Order of two Bloch levels at M in a hexagonal lattice with space group P6₃/m

A particle in the infinite continuum has H = −∇² + V, with

V = 0.2 C₁ + 0.1 C₂ + 0.2 C₃
C₁ = cos x + cos y + cos(x − y)
C₂ = [sin x − sin y − sin(x − y)] sin z
C₃ = [sin(2x − y) − sin(x − 2y) − sin(x + y)] sin z

The coordinates are the phases bᵢ·r of the cell's reciprocal basis, so ∇² = ∂x² + ∂x∂y + ∂y² + 0.25∂z², with energies in units of ħ²b₁²/2m. Reciprocal vectors G = (h, j, l) have integer entries, and |G|² = h² + hj + j² + 0.25l².

At Bloch vector k = (1/2, 0, 0), sector A is even under (x, y, z) → (x, y, −z + π), and odd under (−x, −y, −z). Sector B is even under (−x, −y, −z) and (x, y, −z + π). Bound their lowest levels, E_A and E_B, and Δ = E_B − E_A.

Bounds are rounded outwards (lower ones down, upper ones up). Percentages, and bounds on Δ for this V, come from the printed numbers.

Term by term V ≥ −(0.2×3 + 0.1×3 + 0.2×3) = −1.5, and subdividing the cell proves V ≥ v = −0.596.

Sector A has symmetrized waves of kinetic energy 0.25, 0.5, 0.75, …, of which 28 are needed.

function | kinetic energy t | mean square
f₁ = sin(x/2) | 0.25 | 1/2
f₂ = cos(x/2) sin z | 0.5 | 1/4
f₃ = sin(x/2 − y) | 0.75 | 1/2
f₄ = cos(x/2 − y) sin z | 1 | 1/4
f₅ = sin(x/2) cos 2z | 1.25 | 1/4
f₆ = sin(3x/2 − y) | 1.75 | 1/2
f₇ = sin(x/2 + y) | 1.75 | 1/2
f₈ = sin(x/2 − y) cos 2z | 1.75 | 1/4
f₉ = cos(3x/2 − y) sin z | 2 | 1/4
f₁₀ = cos(x/2 + y) sin z | 2 | 1/4
f₁₁ = sin(3x/2) | 2.25 | 1/2
f₁₂ = cos(3x/2) sin z | 2.5 | 1/4
f₁₃ = sin(3x/2 − y) cos 2z | 2.75 | 1/4
f₁₄ = sin(x/2 + y) cos 2z | 2.75 | 1/4
f₁₅ = sin(3x/2 − 2y) | 3.25 | 1/2
f₁₆ = sin(x/2 − 2y) | 3.25 | 1/2
f₁₇ = cos(3x/2 − 2y) sin z | 3.5 | 1/4
f₁₈ = cos(x/2 − 2y) sin z | 3.5 | 1/4
f₁₉ = sin(3x/2 − 2y) cos 2z | 4.25 | 1/4
f₂₀ = sin(x/2 − 2y) cos 2z | 4.25 | 1/4
f₂₁ = cos(5x/2 − y) sin z | 5 | 1/4
f₂₂ = cos(3x/2 + y) sin z | 5 | 1/4
f₂₃ = sin(5x/2 − 2y) | 5.25 | 1/2
f₂₄ = sin(x/2 + 2y) | 5.25 | 1/2
f₂₅ = sin(5x/2 − 2y) cos 2z | 6.25 | 1/4
f₂₆ = sin(x/2 + 2y) cos 2z | 6.25 | 1/4
f₂₇ = sin(3x/2 − 3y) | 6.75 | 1/2
f₂₈ = sin(3x/2 − 3y) cos 2z | 7.75 | 1/4

C₁f₁ = −(1/2) f₁ + (1/2) f₆ + (1/2) f₇ + (1/2) f₁₁
C₂f₁ = (1/2) f₂ − f₄ + (1/2) f₉ + (1/2) f₁₀ − (1/2) f₁₂
C₃f₁ = (1/2) f₉ − (1/2) f₁₀ + (1/2) f₁₇ − (1/2) f₁₈ − (1/2) f₂₁ + (1/2) f₂₂
Vf₁ = −0.1 f₁ + 0.05 f₂ − 0.1 f₄ + 0.1 f₆ + 0.1 f₇ + 0.15 f₉ − 0.05 f₁₀ + 0.1 f₁₁ − 0.05 f₁₂ + 0.1 f₁₇ − 0.1 f₁₈ − 0.1 f₂₁ + 0.1 f₂₂
C₁f₄ = f₂ + (1/2) f₉ + (1/2) f₁₀ + (1/2) f₁₇ + (1/2) f₁₈
C₂f₄ = −(1/2) f₁ + (1/2) f₅ + (1/4) f₆ + (1/4) f₇ − (1/4) f₁₃ − (1/4) f₁₄ − (1/4) f₁₅ + (1/4) f₁₆ + (1/4) f₁₉ − (1/4) f₂₀
C₃f₄ = −(1/4) f₃ + (1/4) f₈ + (1/4) f₂₃ − (1/4) f₂₄ − (1/4) f₂₅ + (1/4) f₂₆ − (1/4) f₂₇ + (1/4) f₂₈
Vf₄ = −0.05 f₁ + 0.2 f₂ − 0.05 f₃ + 0.05 f₅ + 0.025 f₆ + 0.025 f₇ + 0.05 f₈ + 0.1 f₉ + 0.1 f₁₀ − 0.025 f₁₃ − 0.025 f₁₄ − 0.025 f₁₅ + 0.025 f₁₆ + 0.1 f₁₇ + 0.1 f₁₈ + 0.025 f₁₉ − 0.025 f₂₀ + 0.05 f₂₃ − 0.05 f₂₄ − 0.05 f₂₅ + 0.05 f₂₆ − 0.05 f₂₇ + 0.05 f₂₈

So f₁ has energy θ = 0.25 − 0.1 = 0.15, and squared couplings (after normalization) w₂ = 0.05²/2 = 0.00125, w₄ = 0.1²/2 = 0.005, w₆ = 0.1² = 0.01, w₇ = 0.1² = 0.01, w₉ = 0.15²/2 = 0.01125, w₁₀ = 0.05²/2 = 0.00125, w₁₁ = 0.1² = 0.01, w₁₂ = 0.05²/2 = 0.00125, w₁₇ = 0.1²/2 = 0.005, w₁₈ = 0.1²/2 = 0.005, w₂₁ = 0.1²/2 = 0.005 and w₂₂ = 0.1²/2 = 0.005. Orthogonal to f₁ and f₄, H ≥ t + v ≥ 0.5 − 0.596 = −0.096. So E = −0.143 is a lower bound if the Schur complement of H − E on f₁ and f₄ is nonnegative. Each other function lowers that by at most the product of its couplings over t + v − E, which leaves 1/2 × [[a, b], [b, c]], with
a = 0.293 − 0.00125/0.047 − 0.02/1.297 − 0.0125/1.547 − 0.01/1.797 − 0.00125/2.047 − 0.01/3.047 − 0.01/4.547 ≥ 0.2312
c = 0.5715 − 0.02/0.047 − 0.0025/0.297 − 0.00125/0.797 − 0.0025/1.297 − 0.01/1.547 − 0.000625/2.297 − 0.00125/2.797 − 0.01/3.047 − 0.000625/3.797 − 0.005/4.797 − 0.0025/5.797 − 0.0025/6.297 − 0.00125/7.297 ≥ 0.1213
|b| = |−0.05 − 0.005/0.047 − 0.005/1.297 − 0.005/1.547| ≤ 0.1635
As a > 0 and ac ≥ b², E_A ≥ −0.143. From above, f₁ + u f₄ has energy (0.15 − 0.1 u + 0.5 u²)/(1 + 0.5 u²), and u = 0.12 gives E_A ≤ 0.145.

Sector B starts at t = 0.25, 0.5, 0.75, …, of which 19 are needed.

function | t | mean square
g₁ = cos(x/2) | 0.25 | 1/2
g₂ = sin(x/2) sin z | 0.5 | 1/4
g₃ = cos(x/2 − y) | 0.75 | 1/2
g₄ = sin(x/2 − y) sin z | 1 | 1/4
g₅ = cos(3x/2 − y) | 1.75 | 1/2
g₆ = cos(x/2 + y) | 1.75 | 1/2
g₇ = sin(3x/2 − y) sin z | 2 | 1/4
g₈ = sin(x/2 + y) sin z | 2 | 1/4
g₉ = cos(3x/2) | 2.25 | 1/2
g₁₀ = sin(3x/2) sin z | 2.5 | 1/4
g₁₁ = cos(3x/2 − 2y) | 3.25 | 1/2
g₁₂ = cos(x/2 − 2y) | 3.25 | 1/2
g₁₃ = sin(3x/2 − 2y) sin z | 3.5 | 1/4
g₁₄ = sin(x/2 − 2y) sin z | 3.5 | 1/4
g₁₅ = sin(5x/2 − y) sin z | 5 | 1/4
g₁₆ = sin(3x/2 + y) sin z | 5 | 1/4
g₁₇ = sin(5x/2 − 2y) sin z | 5.5 | 1/4
g₁₈ = sin(x/2 + 2y) sin z | 5.5 | 1/4
g₁₉ = sin(3x/2 − 3y) sin z | 7 | 1/4

C₁g₁ = (1/2) g₁ + g₃ + (1/2) g₅ + (1/2) g₆ + (1/2) g₉
C₂g₁ = (1/2) g₂ − (1/2) g₇ − (1/2) g₈ + (1/2) g₁₀
C₃g₁ = (1/2) g₇ − (1/2) g₈ − (1/2) g₁₃ − (1/2) g₁₄ + (1/2) g₁₅ − (1/2) g₁₆
Vg₁ = 0.1 g₁ + 0.05 g₂ + 0.2 g₃ + 0.1 g₅ + 0.1 g₆ + 0.05 g₇ − 0.15 g₈ + 0.1 g₉ + 0.05 g₁₀ − 0.1 g₁₃ − 0.1 g₁₄ + 0.1 g₁₅ − 0.1 g₁₆
C₁g₃ = g₁ + (1/2) g₅ + (1/2) g₆ + (1/2) g₁₁ + (1/2) g₁₂
C₂g₃ = −g₂ + (1/2) g₇ + (1/2) g₈ − (1/2) g₁₃ + (1/2) g₁₄
C₃g₃ = −(1/2) g₄ + (1/2) g₁₇ − (1/2) g₁₈ − (1/2) g₁₉
Vg₃ = 0.2 g₁ − 0.1 g₂ − 0.1 g₄ + 0.1 g₅ + 0.1 g₆ + 0.05 g₇ + 0.05 g₈ + 0.1 g₁₁ + 0.1 g₁₂ − 0.05 g₁₃ + 0.05 g₁₄ + 0.1 g₁₇ − 0.1 g₁₈ − 0.1 g₁₉

Here θ = 0.25 + 0.1 = 0.35, and w₂ = 0.05²/2 = 0.00125, w₃ = 0.2² = 0.04, w₅ = 0.1² = 0.01, w₆ = 0.1² = 0.01, w₇ = 0.05²/2 = 0.00125, w₈ = 0.15²/2 = 0.01125, w₉ = 0.1² = 0.01, w₁₀ = 0.05²/2 = 0.00125, w₁₃ = 0.1²/2 = 0.005, w₁₄ = 0.1²/2 = 0.005, w₁₅ = 0.1²/2 = 0.005 and w₁₆ = 0.1²/2 = 0.005. Keeping g₁ and g₃, with E = −0.11 below 0.5 − 0.596:
a = 0.46 − 0.00125/0.014 − 0.02/1.264 − 0.0125/1.514 − 0.01/1.764 − 0.00125/2.014 − 0.01/3.014 − 0.01/4.514 ≥ 0.3348
c = 0.86 − 0.005/0.014 − 0.005/0.514 − 0.02/1.264 − 0.0025/1.514 − 0.02/2.764 − 0.0025/3.014 − 0.01/5.014 − 0.005/6.514 ≥ 0.4648
|b| = |0.2 + 0.0025/0.014 − 0.02/1.264 + 0.0025/1.514| ≤ 0.3644
As a > 0 and ac ≥ b², E_B ≥ −0.11. From above, g₁ + u g₃ has energy (0.35 + 0.4 u + 0.75 u²)/(1 + u²), and u = −0.41 gives E_B ≤ 0.268.

So far −0.255 ≤ Δ ≤ 0.411, which leaves the order open. Now let P project on a sector's n functions of least kinetic energy, listed above or not. Ritz's upper bound ignores the rest. Schur's lower bound keeps the couplings to them, but lowers V to −0.596 among them. Aronszajn's lowers W = V + 0.596 ≥ 0 to WP(PWP)⁻¹PW, and also bounds the second level, which Temple's inequality needs.

sector | n | Ritz (upper) | Schur | Aronszajn | Temple | (upper − best lower)/splitting | time
A | 1 | 0.15 | −0.11 | −0.10 | no bound | 229% | 4 ms
A | 3 | 0.148 | 0.075 | 0.088 | −0.224 | 55% | 5 ms
A | 8 | 0.124 | 0.103 | 0.104 | 0.013 | 18% | 5 ms
A | 19 | 0.1132 | 0.1075 | 0.1076 | 0.0601 | 5.1% | 6 ms
A | 42 | 0.108383 | 0.108301 | 0.108303 | 0.106873 | 0.073% | 12 ms
A | 98 | 0.1083098 | 0.1083076 | 0.1083077 | 0.1082461 | 0.0019% | 28 ms
B | 1 | 0.35 | −0.11 | −0.10 | no bound | 412% | 5 ms
B | 3 | 0.244 | 0.203 | 0.207 | −0.248 | 34% | 4 ms
B | 8 | 0.240 | 0.208 | 0.211 | −0.172 | 27% | 5 ms
B | 19 | 0.2228 | 0.2164 | 0.2166 | 0.0834 | 5.7% | 6 ms
B | 42 | 0.21768 | 0.21744 | 0.21745 | 0.20848 | 0.21% | 10 ms
B | 98 | 0.2174723 | 0.2174690 | 0.2174690 | 0.2172393 | 0.0030% | 27 ms
B | 217 | 0.21746922 | 0.21746920 | 0.21746920 | 0.21746827 | 1.8×10⁻⁵% | 0.1 s

Hence 0.10915940 ≤ Δ ≤ 0.10916152, and A is lower. Among all the levels at this k (uncertified), E_A is band 1 and E_B is band 2.

First-order perturbation theory gives Δ = 0.2. Second order gives 0.15 − 0.00125/0.25 − 0.005/0.75 − 0.02/1.5 − 0.0125/1.75 − 0.01/2 − 0.00125/2.25 − 0.01/3.25 − 0.01/4.75 ≈ 0.1071 for A, which is provably too low, by about 1.1% of |Δ|. For B it gives 0.35 − 0.00125/0.25 − 0.04/0.5 − 0.02/1.5 − 0.0125/1.75 − 0.01/2 − 0.00125/2.25 − 0.01/3.25 − 0.01/4.75 ≈ 0.2338, which is provably too high, by about 15% of |Δ|.

By Hellmann–Feynman, ⟨C⟩ is a level's slope in that term's amplitude. The means in the converged states are uncertified, and the last column is proved.

term | mean in f₁ | in state A | in g₁ | in state B | Δ without the term
C₁ | −1/2 | −0.66 | 1/2 | −0.46 | [0.00618, 0.00619]
C₂ | 0 | −0.32 | 0 | −0.55 | [0.123, 0.124]
C₃ | 0 | −0.09 | 0 | −0.11 | [0.110, 0.111]